An electron in a nanocrystal of tetrahedral symmetry with 22 facets

In nm, the crystal is cut out by x ≤ 3, x + y ≤ 5 and x + y + z ≤ 5, with their images under permutations of x, y and z and changes of two signs. Bound the lowest eigenvalue λ of the continuum −∇² with hard walls, and the confinement energy 38.1λ/m meV for an effective mass of m = 0.1 electron masses.

Bounds are rounded outwards (lower ones down, upper ones up). Gaps, percentages and energies in meV come from the printed bounds.

facet | copies | corners | area | distance from (0, 0, 0) | copies×area/distance
x = 3 | 6 | (3, 0, −2), (3, 2, −2), (3, 2, 0), (3, 0, 2), (3, −2, 2), (3, −2, 0) | 12 | 3 | 24
x + y = 5 | 12 | (3, 2, −2), (5/2, 5/2, −5/2), (2, 3, −2), (2, 3, 0), (3, 2, 0) | 9√2/4 | 5√2/2 | 54/5
x + y + z = 5 | 4 | (3, 2, 0), (2, 3, 0), (0, 3, 2), (0, 2, 3), (2, 0, 3), (3, 0, 2) | 13√3/2 | 5√3/3 | 78/5

The volume is 72 + 45 + 130/3 = 481/3, and a ball of that volume has a lower level (Faber–Krahn), so λ ≥ 0.8689. A trial state that is constant on scaled copies of the surface gives λ ≤ π²Σ(area/distance)/(3×volume) ≈ π²×50.400/(3×160.33), at most 1.035.

The section at height z or −z has the area S = 34 − 2z − z² for 0 ≤ z ≤ 2, 50 − 10z − z² for 2 ≤ z ≤ 5/2 and 75 − 30z + 3z² for 5/2 ≤ z ≤ 3. By Faber–Krahn in the plane it costs at least V = (2.4048255…)²π/S, so the lowest level of −f″ + Vf is a lower bound. With each slab's least V, integrate −f″ + Vf = 0.856f downwards from f(3) = 0:

down to z | largest S | V ≥ | −f′/f
2.8 | 14.52 | 1.25 | 5.03
2.6 | 17.28 | 1.05 | 2.53
2.4 | 20.24 | 0.897 | 1.69
2.2 | 23.16 | 0.784 | 1.25
2 | 26.00 | 0.698 | 0.974
1.8 | 27.16 | 0.668 | 0.783
1.6 | 28.24 | 0.643 | 0.640
1.4 | 29.24 | 0.621 | 0.525
1.2 | 30.16 | 0.602 | 0.429
1 | 31.00 | 0.586 | 0.345
0.8 | 31.76 | 0.572 | 0.270
0.6 | 32.44 | 0.560 | 0.199
0.4 | 33.04 | 0.549 | 0.132
0.2 | 33.56 | 0.541 | 0.067
0 | 34.00 | 0.534 | 0.0026

With no node and f still growing at the middle, λ ≥ 0.856. Among states even under x ↔ y and x ↔ −y, Liu's Crouzeix–Raviart bound (11760 faces) puts the first two levels above 0.858 and 1.59. Given the second, Lehmann–Goerisch turns each Ritz upper bound into a lower one, here with polynomials on 126 tetrahedra:

degree | functions | lower | upper | gap/upper | time
2 | 148 | 0.902 | 0.948 | 4.9% | 30 ms
3 | 519 | 0.9270 | 0.9286 | 0.17% | 80 ms
4 | 1256 | 0.92776 | 0.92809 | 0.036% | 0.1 s
6 | 4332 | 0.927945 | 0.927990 | 0.0048% | 0.7 s

With 0.927945 ≤ λ ≤ 0.927990, the energy is 353.547 to 353.565 meV, of which Faber–Krahn proves 94% and the slices 92%. The lowest level that is odd under x ↔ y lies in [1.8536, 1.8554], by the same method, so it is 352.65 to 353.37 meV higher.